XY network of six spins with a staggered mode

With Pauli matrices X, Y, Z, and no cut-off on the quanta, whose energy is the unit,
H = h + a†a + gV(a + a†), g = 0.4,
h = Z₁ + Z₂ + Z₃ + Z₄ + Z₅ + Z₆ + 0.25(X₁X₂ + Y₁Y₂ + X₁X₆ + Y₁Y₆ + X₂X₃ + Y₂Y₃ + X₃X₄ + Y₃Y₄ + X₃X₅ + Y₃Y₅ + X₃X₆ + Y₃Y₆ + X₄X₅ + Y₄Y₅),
V = Z₁ − Z₂ + Z₃ − Z₄ − Z₅ − Z₆.
Enclose the lowest energy E.

Bounds, which may include a small safety margin, are rounded outwards (lower ones down, upper ones up). Gaps come from the printed numbers.

h has the lowest level −6.000. With |A|² = A†A, dropping |a + gV|² leaves h − 0.16V² ≥ −8.043, where
V² = 6 − 2(Z₁Z₂ − Z₁Z₃ + Z₁Z₄ + Z₁Z₅ + Z₁Z₆ + Z₂Z₃ − Z₂Z₄ − Z₂Z₅ − Z₂Z₆ + Z₃Z₄ + Z₃Z₅ + Z₃Z₆ − Z₄Z₅ − Z₄Z₆ − Z₅Z₆).
The bound ignores the commutators
C = [h, V] = i(X₁Y₂ − Y₁X₂ + X₁Y₆ − Y₁X₆ − X₂Y₃ + Y₂X₃ + X₃Y₄ − Y₃X₄ + X₃Y₅ − Y₃X₅ + X₃Y₆ − Y₃X₆),
D = [V, C] = −4(X₁X₂ + Y₁Y₂ + X₁X₆ + Y₁Y₆ + X₂X₃ + Y₂Y₃ + X₃X₄ + Y₃Y₄ + X₃X₅ + Y₃Y₅ + X₃X₆ + Y₃Y₆),
C†C = 12 − 2(Z₁Z₂ + Z₁Z₆ + Z₂Z₃ − X₂X₄ − Y₂Y₄ − X₂X₅ − Y₂Y₅ + Z₃Z₄ + Z₃Z₅ + Z₃Z₆ − X₄X₅ − Y₄Y₅ − X₄X₆ − Y₄Y₆ − X₅X₆ − Y₅Y₆) + 4(X₁X₃ + Y₁Y₃ + X₂X₆ + Y₂Y₆) + 2(X₁Y₂X₃Y₄ − X₁Y₂Y₃X₄ − Y₁X₂X₃Y₄ + Y₁X₂Y₃X₄ + X₁Y₂X₃Y₅ − X₁Y₂Y₃X₅ − Y₁X₂X₃Y₅ + Y₁X₂Y₃X₅ − X₁X₂Y₃Y₆ − X₁Y₂Y₃X₆ − Y₁X₂X₃Y₆ − Y₁Y₂X₃X₆ + X₁X₃Y₄Y₆ − X₁Y₃X₄Y₆ − Y₁X₃Y₄X₆ + Y₁Y₃X₄X₆ + X₁X₃Y₅Y₆ − X₁Y₃X₅Y₆ − Y₁X₃Y₅X₆ + Y₁Y₃X₅X₆) + 4(X₁Y₂X₃Y₆ + Y₁X₂Y₃X₆).

Eigenstates have ⟨[H, Va]⟩ = ⟨(C − V)a − gV²⟩ = 0. Adding cg times this and its adjoint turns the square into |a + g(1 − c)V − gcC|², and leaves h − g²[(1 + c²)V² − c(1 − c)D + c²C†C]. Its lowest level, a lower bound on E for any c, is at least −8.019 at c = 0.02, −8.011 at 0.03, −8.002 at 0.05, −8.022 at 0.1 and −8.102 at 0.15 (near the best of eleven values tried, 10 ms in all). For c = 0.05 the operator is
h − 0.1604V² + 0.0076D − 0.0004C†C.

The adiabatic bound works with the coordinate q = (a + a†)/2 instead. The zero-point energy of an oscillator of frequency κ gives a†a ≥ (1 − κ²)q² − (1 − κ)/2, and what is left can be minimized at each q. The lowest level of h + 0.8qV is concave in q, so it lies above its chords, and its slope is at most 4.8 in size. At q = −2.8, −2.4, …, 2.8 it is at least −15.603, −13.709, −11.825, −9.957, −8.147, −7.281, −6.641, −6.001, −5.361, −4.721, −4.665, −5.957, −7.825, −9.709, −11.603. With κ = 0.05 the worst piece is −2.405 + 4.71q + 0.9975q² − 0.475, at q ≈ −2.361, so E ≥ −8.440. A finer and wider grid gives −8.440 at κ = 0.05, and a coherent state at q = −2.4 gives E ≤ −7.948.

Ritz gives −6.443 with 1 quantum, −6.586 with 2, −6.771 with 4, −7.727 with 8 and −7.95738 with 16. From below, E ≥ x if every 64×64 pivot Fₙ = h + n − x − (n + 1)g²VFₙ₊₁⁻¹V is positive, where a completed square shows Fₙ ≥ n/2 for large n. With that and Ritz at 36 quanta, E is in [−7.9579887, −7.9579886] (0.1 s). Relative to the shift from h's level (≈ 1.96) the gaps are 4.3% (square), 2.2% (commutator) and 25% (adiabatic).

uncertified means | h | V² | D | C†C
lowest level at c = 0 | −2.55 | 34.32 | 8.95 | 23.06
at c = 0.05 | −2.49 | 34.70 | 7.87 | 23.32
Ritz state, with ⟨a†a⟩ ≈ 5.6 | −2.39 | 35.13 | 6.30 | 24.00

As g varies, with the lower bounds on the left:
g | square | commutator (c) | adiabatic (κ) | E | coherent state
0.1 | −6.040 | −6.040 (0) | −6.212 (0.8) | [−6.040, −6.039] | −6.039
0.2 | −6.160 | −6.160 (0) | −6.451 (0.6) | [−6.160, −6.159] | −6.159
0.3 | −6.360 | −6.360 (0) | −6.727 (0.45) | [−6.360, −6.359] | −6.359
0.4 | −8.043 | −8.002 (0.05) | −8.440 (0.05) | [−7.958, −7.957] | −7.948
0.6 | −15.089 | −15.069 (0.03) | −15.546 (0) | [−15.048, −15.047] | −15.038
0.8 | −25.113 | −25.102 (0.02) | −25.589 (0) | [−25.090, −25.089] | −25.086